Contact forces on a line: energy bounds for AAB, AAC and AABC with masses 1 : 1 : 6

Particles on a continuous line, at zero total momentum, have H = Σpᵢ²/2mᵢ − Σgᵢⱼ δ(xᵢ − xⱼ), with ħ = 1, masses m_A = 1, m_B = 1 and m_C = 6, and couplings g_AA = 1, g_AB = 2, g_AC = 4 and g_BC = −1. Like particles are bosons. Bound the bottom E of the spectrum of AAB, AAC and AABC, and test its stability.

Bounds given as decimals are rounded outwards (lower ones down, upper ones up), and decimal values of ε down. Percentages come from the printed numbers.

Pairs. If the kinetic energy is shared out as Σaᵢⱼpᵢⱼ², with pᵢⱼ conjugate to xᵢ − xⱼ, each attractive pair contributes at least −g²/4a. With μ the reduced mass, the naive a = 1/[2μ(N − 1)], for N particles, drops the pairs' overall motion, and Hall and Post's a = (mᵢ + mⱼ)/(2μΣm) does not. Their optimized version also mixes spectators' momenta into each pᵢⱼ (particles are numbered alphabetically). Percentages are gaps to the best upper bound, relative to its size.
For AAB, the attractive pairs AA and AB get a = (1/2, 1/2) and E ≥ −1/2 + 2 × (−2) = −9/2 (57%), or a = (2/3, 2/3) and E ≥ −3/8 + 2 × (−3/2) = −27/8 (18%). With p₁₂ = (p₁ − p₂)/2 and p₁₃ = (p₁ − p₃)/2 − (1/9)p₂, the shares can be a = (0.4192, 0.7776), rounded down, and E ≥ −3.169 (11%).
For AAC, the attractive pairs AA and AC get a = (1/2, 7/24) and E ≥ −1/2 + 2 × (−96/7) = −391/14 (78%), or a = (1/4, 49/96) and E ≥ −1 + 2 × (−384/49) = −817/49 (6.2%). With p₁₂ = (p₁ − p₂)/2 and p₁₃ = (p₁ − p₃)/2 − (3/8)p₂, the shares can be a = (0.1934, 0.5267), rounded down, and E ≥ −16.49 (5.1%).
For AABC, the attractive pairs AA, AB and AC get a = (1/3, 1/3, 7/36) and E ≥ −3/4 + 2 × (−3) + 2 × (−144/7) = −1341/28 (161%), or a = (2/9, 2/9, 49/108) and E ≥ −9/8 + 2 × (−9/2) + 2 × (−432/49) ≥ −27.76 (51%). With p₁₂ = (p₁ − p₂)/2, p₁₃ = (p₁ − p₃)/2 + (31/142)p₂ + (37/142)p₄ and p₁₄ = (p₁ − p₄)/2 − (17/46)p₂ − (11/46)p₃, the shares can be a = (0.1610, 0.4439, 0.5081), rounded down, and E ≥ −21.81 (19%).

Orderings. Cut space into the orderings of the particles, and split each contact's g into shares y and y′ for the two orderings that meet there. In one ordering, give the particles numbers u that step up by y from left to right. Completing the squares |∂ᵢΨ + 2mᵢuᵢΨ|², with Σmu shifted to 0, absorbs those shares and leaves the energy ε = −2[Σmu² − (Σmu)²/Σm], so E ≥ min ε. One choice is y = g/2. Another is Barta's, 2mᵢuᵢ = −∂ᵢ ln ψ for ψ = exp(−Σκᵢⱼ|xᵢ − xⱼ|) with κ = μg, and then ε is ψ's local energy. Mirror images are counted together.
For AAB, κ = 1/2 (AA) and 1 (AB).
ordering | ε for y = g/2 | 2mu from ψ | its ε
AAB | −7/3 | −3/2, −1/2, 2 | −13/4
ABA | −4 | −3/2, 0, 3/2 | −9/4
Halving is limited by ABA, where u = (0, 1, 2) and E ≥ −2[5 − 3²/3] = −4 (40%). Barta's choice is limited by AAB, and gives E ≥ −13/4 (14%).
For AAC, κ = 1/2 (AA) and 24/7 (AC).
ordering | ε for y = g/2 | 2mu from ψ | its ε
AAC | −247/16 | −55/14, −41/14, 48/7 | −15.93
ACA | −16 | −55/14, 0, 55/14 | −15.44
Halving is limited by ACA, where u = (0, 2, 4) and E ≥ −2[40 − 16²/8] = −16 (1.9%). Barta's choice is limited by AAC, and gives E ≥ −15.93 (1.5%).
For AABC, κ = 1/2 (AA), 1 (AB), 24/7 (AC) and −6/7 (BC).
ordering | ε for y = g/2 | 2mu from ψ | its ε
AABC | −25/9 | −69/14, −55/14, 20/7, 6 | −26.95
AACB | −139/9 | −69/14, −55/14, 54/7, 8/7 | −25.48
ABAC | −40 | −69/14, 6/7, −27/14, 6 | −17.38
ABCA | −73/9 | −69/14, 6/7, −6/7, 69/14 | −24.72
ACAB | −32 | −69/14, 6/7, 41/14, 8/7 | −17.15
BAAC | −277/9 | −8/7, −41/14, −27/14, 6 | −9.81
Halving is limited by ABAC, where u = (0, 1, 2, 4) and E ≥ −2[101 − 27²/9] = −40 (118%). Barta's choice is limited by AABC, and gives E ≥ −26.95 (47%).

Best shares. Maximizing min ε, with y + y′ ≥ g at each contact, is a convex problem, whose solution is rounded here. The last column compares its multipliers with the orderings' probabilities in the best one-term trial state shown below, each rounded so that they add up to 1. For AAB:
ordering | y | ε | probability
AAB | 0.5, 1.153 | −2.875 | 0.644 / 0.627
ABA | 0.847, 0.847 | −2.870 | 0.356 / 0.373
So E ≥ −2.875, and with six decimals in y, E ≥ −2.873 (0.42%, 0.05 s).
For AAC:
ordering | y | ε | probability
AAC | 0.5, 2.019 | −15.70 | 0.538 / 0.534
ACA | 1.981, 1.981 | −15.70 | 0.462 / 0.466
So E ≥ −15.70, and with six decimals in y, E ≥ −15.6962 (0.0038%, <0.01 s).
For AABC:
ordering | y | ε | probability
AABC | 0.5, 2.99, −1.1 | −18.75 | 0.067 / 0.051
AACB | 0.5, 2.17, 0.1 | −18.71 | 0.226 / 0.192
ABAC | 2.21, −0.99, 1.78 | −18.70 | 0.094 / 0.087
ABCA | 2.55, −0.5, 2.22 | −18.67 | 0.163 / 0.134
ACAB | 2.12, 1.83, −0.55 | −18.75 | 0.296 / 0.325
BAAC | −0.21, 0.5, 1.88 | −18.63 | 0.154 / 0.211
So E ≥ −18.75, and with six decimals in y, E ≥ −18.70 (2.0%, 0.03 s).

Upper bounds. The state exp(−Σ c × gap between neighbours) is continuous if each rate c depends only on the two groups that the gap separates, and an ordering then has weight Π1/c, as does its mirror image.
For AAB, ψ has c = 3/2 (A|AB) and 2 (B|AA), and the weighted mean of its ε gives E ≤ −57/20. Rates (1.6, 1.9) give −2.854, and a sum of six such terms gives −2.861 (0.1 s).
For AAC, ψ has c = 55/14 (A|AC) and 48/7 (C|AA), and the weighted mean of its unrounded ε gives E ≤ −15.69. A sum of six such terms gives −15.6956 (0.03 s).
For AABC, ψ has c = 69/14 (A|ABC), 8/7 (B|AAC), 6 (C|AAB), 62/7 (AA|BC) and 57/14 (AB|AC), and the weighted mean of its unrounded ε gives E ≤ −17.30. Rates (4.6, 1.9, 7.1, 8.3, 4.9) give −18.12, and a sum of six such terms gives −18.34 (4.1 s).

Result. The same method bounds the fragments, whose energies are the break-up thresholds. For AAB, −2.873 ≤ E ≤ −2.861. The thresholds obey E(AB) ≥ −1 and E(AA) ≥ −1/4, so AAB is stable by at least 1.8. For AAC, −15.6962 ≤ E ≤ −15.6956. The thresholds obey E(AC) ≥ −48/7 and E(AA) ≥ −1/4, so AAC is stable by at least 8.8. For AABC, −18.70 ≤ E ≤ −18.34. The thresholds obey E(AAC) ≥ −15.70, E(AC) + E(AB) ≥ −7.86, E(ABC) ≥ −7.70 and E(AAB) ≥ −2.88, and the rest are no lower than the last, so AABC is stable by at least 2.6.